A Delsarte–Yudin test of a regular simplex with 13 vertices with all antipodes as a ground state of 1/(r² + 2) on S¹¹

N = 26 classical particles lie on the unit sphere in ℝ¹², and r is the chord between two. The energy E sums 1/(r² + 2) over all 325 pairs, and E₀ is its minimum. The candidate is the vectors in ℝ¹³ with 1 entry 12 and 12 entries −1, normalized, in the hyperplane of zero sum, together with their negatives.

Bounds are rounded outwards (lower ones down, upper ones up). Unlike other decimals, differences from a bound (also as percentages) use its printed value.

Each has squared length 156. Moving j of the positive entries, in C(1, j) C(12, j) ways, lowers the dot product by 169j, so the inner product of the unit vectors is 1 − (13/12)j. The negatives repeat each count with the opposite sign.

With t = x·y = 1 − r²/2, a pair has f(t) = 1/(4 − 2t). The zonal polynomials of S¹¹ are P₁ = t, P₂ = (12t² − 1)/11, P₃ = (14t³ − 3t)/11, P₄ = (224t⁴ − 84t² + 3)/143, … Decimals are calculated from unrounded values, and then rounded.
t | partners n | f | P₂ | P₃ | P₄
−1 | 1 | 1/6 | 1 | −1 | 1
−1/12 | 12 | 6/25 | −1/12 | 19/864 | 11/648
1/12 | 12 | 6/23 | −1/12 | −19/864 | 11/648
So E/N = ½ Σ n f = 21311/6900. The candidate's structure factors S_k = 1 + Σ n P_k are S₁ = 0, S₂ = 0, S₃ = 0, S₄ = 65/27, so it's a 3-design. Any configuration's S_k are sums of squares, and for h = Σ c_k P_k,
2E/N = 26c₀ − h(1) + Σ n (f − h) + Σ_(k≥1) c_k S_k.
A bound needs h ≤ f and c₁, c₂, … ≥ 0.

Interpolating f at its own −1, −1/12, −1/12, 1/12, 1/12 gives Newton coefficients 1/6, 2/25, 24/625, 288/14375, 3456/330625, and h = 0.25540077 + 0.13171936 P₁ + (20152/330625) P₂ + (57024/2314375) P₃ + (15444/2314375) P₄. It proves E₀/N ≥ 3.080518, and misses the candidate by (c₄S₄)/2 ≈ 0.00803.

In an ideal 3-design, the 25 partners would have Σt = −1, Σt² = 7/6, Σt³ = −1. Gauss quadrature puts them at the roots of 78t² + 66t − 1, that is at −0.861, 0.0149, with weights 1.57, 23.43. Let h touch f nearby. The divided differences of f at −6/7, −6/7, 0, 0 are
order 0: 7/40, 7/40, 1/4, 1/4
order 1: 49/800, 7/80, 1/8
order 2: 49/1600, 7/160
order 3: 49/3200
Newton's products expand as
t + 6/7 = 6/7 + P₁
(t + 6/7)² = 481/588 + (12/7) P₁ + (11/12) P₂
(t + 6/7)²t = 1/7 + (93/98) P₁ + (11/7) P₂ + (11/14) P₃
So h = 4891/19200 + (821/6400) P₁ + (1001/19200) P₂ + (77/6400) P₃. The slack f − h = (49/3200)(t + 6/7)²t²/(2 − t) is nonnegative on [−1, 1). Hence E₀/N ≥ (26c₀ − h(1))/2 = (26 × 4891/19200 − 1431/3200)/2, and
3.088020 ≤ E₀/N ≤ 3.088551.

These bounds differ by 0.000531, which is 0.51% of the 0.105 saved over random positions. Of the slack, 9.8% comes from t = −1, 34.6% from t = −1/12 and 55.6% from t = 1/12. The best of 100 numerical descents has the candidate's energy, to 0.01% of the gap, so its optimality is left open here.

Lower degrees give 3.063 (degree 1, contacts at −0.04) and 3.0868 (degree 2, contacts at −1, 0.007).